Casimir bounds for Fe₅ as a square pyramid

All 5 sites are Fe³⁺ (s = 5/2). H = Σ J Sᵢ·Sⱼ over 8 bonds (model values, cm⁻¹):
J = 50 on 1–2, 1–4, 2–3, 3–4
J = 20 on 1–5, 2–5, 3–5, 4–5
Bound E₀, the lowest of its 7776 energies, by splitting H into solvable pieces.

Bounds are rounded outwards (lower ones down, upper ones up). Gaps come from the printed bounds.

If H is a sum of pieces, E₀ is at least the sum of their lowest eigenvalues. S(A) sums the spins on the sites A, so S(A)² = Σ s(s+1) + 2Σ Sᵢ·Sⱼ. Two such spins of sizes a and b, coupled to c (written a ⊗ b → c), have S(A)·S(B) = [c(c+1) − a(a+1) − b(b+1)]/2. Images are under the 8 symmetries generated by (2 4) and (1 2)(3 4).

Minimizing each bond, E₀ ≥ −4×50×(5/2)×(5/2 + 1) − 4×20×(5/2)×(5/2 + 1) = −2450. That would need S₅·S(1,2,3,4) = −4×8.75 = −35, below its minimum −27.5.

A star is a site with some of its neighbours. A linear program shares the couplings among stars:
  20 S₁·S(2,4,5) ≥ −20×(5/2)×(15/2 + 1) = −425; likewise S₂·S(1,3,5), S₃·S(2,4,5) and S₄·S(1,3,5)
  5 S₁·S(2,4) ≥ −5×(5/2)×(5 + 1) = −75; likewise S₂·S(1,3), S₃·S(2,4) and S₄·S(1,3)
Pairs in several pieces get their full J: 2×20 + 2×5 = 50 on 1–2 (and pairs equivalent by symmetry). So E₀ ≥ −4×425 − 4×75 = −2000. No weights do better: ⟨Sᵢ·Sⱼ⟩ = −7.5 on 1–2, 1–4, 2–3, 3–4; −6.25 on 1–5, 2–5, 3–5, 4–5 obeys all such inequalities at this energy. But it makes S(1,2,5)² = 26.25 + 2×(−7.5 − 2×6.25) = −13.75, below its minimum 0.75.

Adding triangles:
  20 S₁·S(2,4) ≥ −20×(5/2)×(5 + 1) = −300; likewise S₂·S(1,3), S₃·S(2,4) and S₄·S(1,3)
  5 S(1,2,5)² ≥ 5×(1/2)×(3/2) = 3.75; likewise S(1,4,5)², S(2,3,5)² and S(3,4,5)²
Pairs in several pieces get their full J: 2×20 + 10 = 50 on 1–2; 2×10 = 20 on 1–5 (and pairs equivalent by symmetry). Subtract the squares' s(s+1) terms, 60×8.75 = 525. So E₀ ≥ −4×300 + 4×3.75 − 525 = −1710. Bicliques such as S(1,3)·S(2,4,5) gain nothing.

S(A)², S(B)² and S(A)·S(B) commute, so mixed pieces are solvable too, bonded or not:
  20 S₅·S(1,2,3,4) + 25 S(1,2,3,4)² is least at 5/2 ⊗ 1 → 3/2: 20×(−3.5) + 25×2 = −20
  −50 S₁·S₃ ≥ −50×(5/2)×(5/2) = −312.5; likewise S₂·S₄
Pairs in several pieces get their full J: 50 − 50 = 0 on 1–3 (and pairs equivalent by symmetry). Subtract the squares' s(s+1) terms, 100×8.75 = 875. So E₀ ≥ −20 − 2×312.5 − 875 = −1520.

Any state's mean energy bounds E₀ from above. A collinear state with 2, 4 down frustrates 1–5, 3–5 and gives −4×312.5 − 2×125 + 2×125 = −1250. In a coupled state Sᵢ acts as gᵢS(A) (projection theorem), with g = 1 at first. Joining A to B adds the energy K times the product S(A)·S(B), where K = Σ J gᵢgⱼ over the bonds between them:
  Align S(1,3) to 5: g = 1/2.
  Align S(2,4) to 5: g = 1/2.
  S(1,3) with S(2,4), 5 ⊗ 5 → 1: product (2 − 30 − 30)/2 = −29, K = 4×50×(1/2)×(1/2) = 50, energy −1450; g scales by 1/2 and 1/2.
  S(1,2,3,4) with S₅, 1 ⊗ 5/2 → 3/2: product (3.75 − 2 − 8.75)/2 = −3.5, K = 4×20×(1/4) = 20, energy −70.
So E₀ ≤ −1450 − 70 = −1520, with S = 3/2.

method | certified E₀ | relative gap to −1520.0
8 bonds | ≥ −2450.0 | 61%
+ 27 stars | ≥ −2000.0 | 32%
+ 4 triangles | ≥ −1710.0 | 13%
+ 7 bicliques | ≥ −1710.0 | 13%
3 pieces as above | ≥ −1520.0 | 0
SDP, ⟨O†O⟩ ≥ 0 for O linear in the spins (3 moments, <0.1 s) | ≥ −1785.1 | 17%
SDP, O quadratic (16 moments, <0.1 s) | ≥ −1520.26 | 0.017%
collinear | ≤ −1250.0 | 18%
coupled | ≤ −1520.0 | 0

The bounds meet: E₀ = −1520 cm⁻¹ exactly, and the coupled state minimizes every piece of the last split at once.